Bazley against Temple for (μ⁻, μ⁻, ⁹Be)

With rounded mass ratios and Coulomb forces alone, (μ⁻, μ⁻, ⁹Be) has masses 1, 1 and 80 and charges −1, −1 and 4. In the 3D continuum (ħ = 1),
H = p₁²/2 + p₂²/2 + p₃²/160 + 1/r₁₂ − 4/r₁₃ − 4/r₂₃.
E is the bottom of the spectrum at zero total momentum, with no exchange symmetry imposed.

Final and intermediate bounds are rounded outwards (lower ones down, upper ones up). Gaps come from the printed bounds.

1. Bazley's projection. Dropping p₃²/160 leaves the masses 1 and 1 around a fixed centre. Without 1/r₁₂ the ground state is exp(−4r₁₃ − 4r₂₃), at −8 − 8 = −16, and the next level is 6 higher. That alone gives E ≥ −16. The bare ground state has ⟨r₁₂⟩ = 35/(16·4) = 35/64, so by Cauchy–Schwarz 1/r₁₂ is at least 1/(35/64) times its projector. That lifts this one state and leaves the next level where it is.
E ≥ −16 + min(1/(35/64), 6) = −496/35 ≥ −14.172. It also shows that H's second level is at least −10.

2. Unscreened exponents. For ψ = exp(−3.95r₁₃ − 3.95r₂₃),
Hψ/ψ = −15.79753125 − 0.000625/r₁₃ − 0.000625/r₂₃ + 1/r₁₂ − 0.19503125·cos θ, with θ the angle at 3.
1/r₁₃ has mean and standard deviation 3.95, and 1/r₂₃ has 3.95; cos θ has mean 0 and variance 1/3. These are independent.
⟨1/r₁₂⟩ = 5·3.95/8 = 2.46875
⟨1/r₁₂²⟩ = 2·3.95²/3 ≈ 10.40167, so Var(1/r₁₂) ≈ 4.3069
⟨1/(r₁₂r₁₃)⟩ = ⟨1/(r₁₂r₂₃)⟩ = 3·3.95²/4 ≈ 11.70188, so each covariance is about 1.9503
⟨cos θ/r₁₂⟩ = 3.95/8 = 0.49375
H's mean is −15.79753125 − 0.000625·3.95 − 0.000625·3.95 + 2.46875, between −13.334 and −13.333, so E ≤ −13.333. Its variance, about (0.000625·3.95)² + (0.000625·3.95)² + 0.19503125²/3 + 4.3069 − 0.00125·1.9503 − 0.00125·1.9503 − 0.3900625·0.49375, is at most 4.123.
Temple's inequality, mean − variance/(second level − mean), gives E ≥ −13.334 − 4.123/(13.333 − 10) ≥ −14.572.

3. Screened exponents. For ψ = exp(−3.6r₁₃ − 3.6r₂₃),
Hψ/ψ = −13.122 − 0.355/r₁₃ − 0.355/r₂₃ + 1/r₁₂ − 0.162·cos θ.
1/r₁₃ has mean and standard deviation 3.6, and 1/r₂₃ has 3.6.
⟨1/r₁₂⟩ = 5·3.6/8 = 2.25
⟨1/r₁₂²⟩ = 2·3.6²/3 = 8.64, so Var(1/r₁₂) ≈ 3.5775
⟨1/(r₁₂r₁₃)⟩ = ⟨1/(r₁₂r₂₃)⟩ = 3·3.6²/4 = 9.72, so each covariance is about 1.62
⟨cos θ/r₁₂⟩ = 3.6/8 = 0.45
H's mean is −13.122 − 0.355·3.6 − 0.355·3.6 + 2.25, or −13.428, so E ≤ −13.428. Its variance, about (0.355·3.6)² + (0.355·3.6)² + 0.162²/3 + 3.5775 − 0.71·1.62 − 0.71·1.62 − 0.324·0.45, is at most 4.407.
Temple's inequality gives E ≥ −13.428 − 4.407/(13.428 − 10) ≥ −14.714.

4. Retuned exponents, aimed at Temple's bound. For ψ = exp(−3.8r₁₃ − 3.8r₂₃),
Hψ/ψ = −14.6205 − 0.1525/r₁₃ − 0.1525/r₂₃ + 1/r₁₂ − 0.1805·cos θ.
1/r₁₃ has mean and standard deviation 3.8, and 1/r₂₃ has 3.8.
⟨1/r₁₂⟩ = 5·3.8/8 = 2.375
⟨1/r₁₂²⟩ = 2·3.8²/3 ≈ 9.626667, so Var(1/r₁₂) ≈ 3.98604
⟨1/(r₁₂r₁₃)⟩ = ⟨1/(r₁₂r₂₃)⟩ = 3·3.8²/4 = 10.83, so each covariance is about 1.805
⟨cos θ/r₁₂⟩ = 3.8/8 = 0.475
H's mean is −14.6205 − 0.1525·3.8 − 0.1525·3.8 + 2.375, between −13.405 and −13.404, so E ≤ −13.404. Its variance, about (0.1525·3.8)² + (0.1525·3.8)² + 0.1805²/3 + 3.98604 − 0.305·1.805 − 0.305·1.805 − 0.361·0.475, is at most 3.397.
Temple's inequality gives E ≥ −13.405 − 3.397/(13.404 − 10) ≥ −14.403.

Result: −14.172 ≤ E ≤ −13.428. Relative to the trial state's total binding, 13.428, the gaps are 19.2% (no repulsion), 5.5% (Bazley), 8.5% (Temple, unscreened exponents), 9.6% (Temple, screened exponents) and 7.3% (Temple, retuned exponents). A large basis gives −13.482 (uncertified), 0.69 above the lower bound and 0.054 below the upper. By Eckart's inequality, the ground state's weight in exp(−3.6r₁₃ − 3.6r₂₃) is at least (13.428 − 10)/(14.172 − 10) ≥ 0.82.

Second case. With rounded mass ratios and Coulomb forces alone, (π⁻, π⁻, ⁹Be) has masses 1, 1 and 60 and charges −1, −1 and 4. In the 3D continuum (ħ = 1),
H = p₁²/2 + p₂²/2 + p₃²/120 + 1/r₁₂ − 4/r₁₃ − 4/r₂₃.

1. Bazley's projection. Dropping p₃²/120 leaves the masses 1 and 1 around a fixed centre. Without 1/r₁₂ the ground state is exp(−4r₁₃ − 4r₂₃), at −8 − 8 = −16, and the next level is 6 higher. That alone gives E ≥ −16. The bare ground state has ⟨r₁₂⟩ = 35/(16·4) = 35/64, so by Cauchy–Schwarz 1/r₁₂ is at least 1/(35/64) times its projector.
E ≥ −16 + min(1/(35/64), 6) = −496/35 ≥ −14.172. It also shows that H's second level is at least −10.

2. Unscreened exponents. For ψ = exp(−3.93r₁₃ − 3.93r₂₃),
Hψ/ψ = −15.702315 − 0.0045/r₁₃ − 0.0045/r₂₃ + 1/r₁₂ − 0.257415·cos θ, with θ the angle at 3.
1/r₁₃ has mean and standard deviation 3.93, and 1/r₂₃ has 3.93; cos θ has mean 0 and variance 1/3. These are independent.
⟨1/r₁₂⟩ = 5·3.93/8 = 2.45625
⟨1/r₁₂²⟩ = 2·3.93²/3 = 10.2966, so Var(1/r₁₂) ≈ 4.2634
⟨1/(r₁₂r₁₃)⟩ = ⟨1/(r₁₂r₂₃)⟩ = 3·3.93²/4 ≈ 11.5837, so each covariance is about 1.9306
⟨cos θ/r₁₂⟩ = 3.93/8 = 0.49125
H's mean is −15.702315 − 0.0045·3.93 − 0.0045·3.93 + 2.45625, between −13.282 and −13.281, so E ≤ −13.281. Its variance, about (0.0045·3.93)² + (0.0045·3.93)² + 0.257415²/3 + 4.2634 − 0.009·1.9306 − 0.009·1.9306 − 0.51483·0.49125, is at most 3.999.
Temple's inequality, mean − variance/(second level − mean), gives E ≥ −13.282 − 3.999/(13.281 − 10) ≥ −14.501.

3. Screened exponents. For ψ = exp(−3.6r₁₃ − 3.6r₂₃),
Hψ/ψ = −13.176 − 0.34/r₁₃ − 0.34/r₂₃ + 1/r₁₂ − 0.216·cos θ.
1/r₁₃ has mean and standard deviation 3.6, and 1/r₂₃ has 3.6.
⟨1/r₁₂⟩ = 5·3.6/8 = 2.25
⟨1/r₁₂²⟩ = 2·3.6²/3 = 8.64, so Var(1/r₁₂) ≈ 3.5775
⟨1/(r₁₂r₁₃)⟩ = ⟨1/(r₁₂r₂₃)⟩ = 3·3.6²/4 = 9.72, so each covariance is about 1.62
⟨cos θ/r₁₂⟩ = 3.6/8 = 0.45
H's mean is −13.176 − 0.34·3.6 − 0.34·3.6 + 2.25, or −13.374, so E ≤ −13.374. Its variance, about (0.34·3.6)² + (0.34·3.6)² + 0.216²/3 + 3.5775 − 0.68·1.62 − 0.68·1.62 − 0.432·0.45, is at most 4.192.
Temple's inequality gives E ≥ −13.374 − 4.192/(13.374 − 10) ≥ −14.617.

4. Retuned exponents, aimed at Temple's bound. For ψ = exp(−3.8r₁₃ − 3.8r₂₃),
Hψ/ψ = −22021/1500 − 41/(300r₁₃) − 41/(300r₂₃) + 1/r₁₂ − (361/1500)·cos θ.
1/r₁₃ has mean and standard deviation 3.8, and 1/r₂₃ has 3.8.
⟨1/r₁₂⟩ = 5·3.8/8 = 2.375
⟨1/r₁₂²⟩ = 2·3.8²/3 ≈ 9.62667, so Var(1/r₁₂) ≈ 3.9860
⟨1/(r₁₂r₁₃)⟩ = ⟨1/(r₁₂r₂₃)⟩ = 3·3.8²/4 = 10.83, so each covariance is about 1.805
⟨cos θ/r₁₂⟩ = 3.8/8 = 0.475
H's mean is −22021/1500 − (41/300)·3.8 − (41/300)·3.8 + 2.375, between −13.345 and −13.344, so E ≤ −13.344. Its variance, about ((41/300)·3.8)² + ((41/300)·3.8)² + (361/1500)²/3 + 3.9860 − (41/150)·1.805 − (41/150)·1.805 − (361/750)·0.475, is at most 3.330.
Temple's inequality gives E ≥ −13.345 − 3.330/(13.344 − 10) ≥ −14.341.

Result: −14.172 ≤ E ≤ −13.374. Relative to the trial state's total binding, 13.374, the gaps are 19.6% (no repulsion), 6.0% (Bazley), 8.4% (Temple, unscreened exponents), 9.3% (Temple, screened exponents) and 7.2% (Temple, retuned exponents). A large basis gives −13.426 (uncertified). By Eckart's inequality, the ground state's weight in exp(−3.6r₁₃ − 3.6r₂₃) is at least (13.374 − 10)/(14.172 − 10) ≥ 0.80.